The Ising ferromagnet in a field on a three-dimensional net with coordination 3, 4 and 6, from its Lee–Yang zeros

The infinite net has sites A to E in each cell (r₁,r₂,r₃). The bonds are A–C, A–C(0,0,−1), A–D, A–D(0,0,−1), A–E, A–E(0,0,−1), B–C, B–D, B–E(0,−1,0), C–D(−1,0,0) and their translates, where a bare letter means cell 0. Relative to all spins up, each bond of unlike spins has weight u = e^(−2βJ) = 1/2, and each down spin z = e^(−2βh) = 1/3. Bound p = lim (ln Z)/N per site.

Bounds, including that on the zeros' angle, are rounded outwards (lower ones down, upper ones up). Gaps come from the printed numbers.

By Lee and Yang all zeros lie at z = e^(iθ), so p is the mean of g(x) = ½ ln(4/9 + (1/3)x) over x = 2 − 2cos θ in [0, 4], and g's derivatives alternate in sign. The cluster expansion p = Σ bₖzᵏ gives cₖ = ⟨cos kθ⟩ = −k bₖ, and then ⟨x⟩ = 2 − 2c₁, ⟨x²⟩ = 6 − 8c₁ + 2c₂, and so on.

A cell has two sites of coordination 3, two sites of coordination 4 and one site of coordination 6, ten bonds, no triangles and five four-rings. Expanding the density of down spins on Weitz's tree of self-avoiding walks gives, per cell of five sites:
5b₁ = 2u³ + 2u⁴ + u⁶, so c₁ = −5/64
5b₂ = u⁴ + 2u⁵ − u⁶ + 2u⁸ − 2u⁹ − 4u¹⁰ − (1/2)u¹², so c₂ = −179/4096
5b₃ = 2u⁶ + u⁷ − 3u⁸ + (20/3)u⁹ + 4u¹⁰ − 18u¹¹ − (43/3)u¹² + 8u¹³ + 6u¹⁴ + 3u¹⁵ + 6u¹⁶ + (1/3)u¹⁸, so c₃ ≈ −0.02011
5b₄ = (7/2)u⁸ + 13u¹⁰ + 24u¹¹ − (105/2)u¹² − 86u¹³ + 25u¹⁴ + 70u¹⁵ + 11u¹⁶ + 26u¹⁷ + 38u¹⁸ − 30u¹⁹ − 31u²⁰ − 4u²¹ − 8u²² − (1/4)u²⁴, so c₄ ≈ −0.01508
5b₅ = 2u⁹ + 9u¹⁰ + 22u¹¹ + 76u¹² − 83u¹³ − 382u¹⁴ − (73/5)u¹⁵ + 481u¹⁶ + 88u¹⁷ − 134u¹⁸ + 305u¹⁹ + (477/5)u²⁰ − 475u²¹ − 249u²² + 79u²³ + 14u²⁴ + 72u²⁵ + 80u²⁶ + 5u²⁷ + 10u²⁸ + (1/5)u³⁰, so c₅ ≈ −0.01600
The next cₖ are about −0.0149, −0.0136, −0.0124, −0.0112, −0.0101.

For k = 0, 1, …, the moments mₖ = ⟨xᵏ⟩ begin 1, 69/32, 13389/2048, then about 21.8595, 76.5943, 275.864. The means of (4 − x)xᵏ begin 59/32, 4275/2048, 2812047/655360, then about 10.8439, 30.5130. These means, and the rules and series below, use the unrounded cₖ.

A Gauss, Radau or Lobatto rule replaces the spectrum by a few weighted nodes with the same moments up to order K, fixing none, one or both ends of x's range as nodes. The others are the roots of a polynomial that is orthogonal under the weight which vanishes at those ends. The rule integrates a Hermite interpolant of g, whose remainder has one sign, so rules with a node at 0 give lower bounds and the others upper bounds.
K = 1: Lobatto gives (59/128) g(0) + (69/128) g(4) ≈ −0.187 + 0.155, so p ≥ −0.032.
   Gauss gives g(69/32), so p ≤ 0.076.
K = 2: Radau gives 0.2888 g(0) + 0.7112 g(3.032) ≈ −0.117 + 0.133, so p ≥ 0.016.
   Radau gives 0.6429 g(1.132) + 0.3571 g(4) ≈ −0.063 + 0.103, so p ≤ 0.040.
K = 3: Lobatto gives 0.20707 g(0) + 0.52225 g(2.0556) + 0.27068 g(4) ≈ −0.0840 + 0.0318 + 0.0779, so p ≥ 0.0257.
   Gauss, from the roots of 1649920x² − 6783284x + 3839943, gives 0.4635 g(0.6779) + 0.53651 g(3.4334) ≈ −0.09267 + 0.12422, so p ≤ 0.0316.
K = 4: Radau, from the roots of x² − 5.0626x + 5.2117, gives 0.159843 g(0) + 0.406563 g(1.4378) + 0.433594 g(3.6248) ≈ −0.06481 − 0.01613 + 0.10892, so p ≥ 0.0279.
   Radau, from the roots of x² − 3.10546x + 1.18861, gives 0.35818 g(0.44713) + 0.42573 g(2.6583) + 0.21609 g(4) ≈ −0.0934 + 0.0608 + 0.0622, so p ≤ 0.0296.

Gaps are relative to the last row's midpoint, p ≈ 0.0288, and K = 9 is skipped.
K | p ≥ | p ≤ | gap/p
5 | 0.02856 | 0.02899 | 1.5%
6 | 0.02871 | 0.02885 | 0.49%
7 | 0.028763 | 0.028800 | 0.13%
8 | 0.028776 | 0.028788 | 0.042%
10 | 0.02878158 | 0.02878254 | 0.0033%
These rules and 10 exact moments took 3 s. Up to K = 1 the lower rules don't beat the trivial p ≥ 0. The cluster expansion begins with about 0.02604 + 0.002428 + 0.0002482 + 4.655×10⁻⁵ ≈ 0.02876. Over a range of z, until the bounds grow wide, K = 8 gives:
z | p ≥ | p ≤
1/10 | 0.008038 | 0.008039
1/4 | 0.021019 | 0.021021
1/3 | 0.028776 | 0.028788
1/2 | 0.04556 | 0.04595
3/4 | 0.069 | 0.083

The magnetization is M = ⟨(8/9)/(4/9 + (1/3)x)⟩. That function's derivatives have the opposite signs, so the K = 10 rules swap sides and give 0.936142 ≤ M ≤ 0.936164. The lowest node of the upper rule for p, x = 0.1004, proves that zeros come within 0.319 radians of z = 1.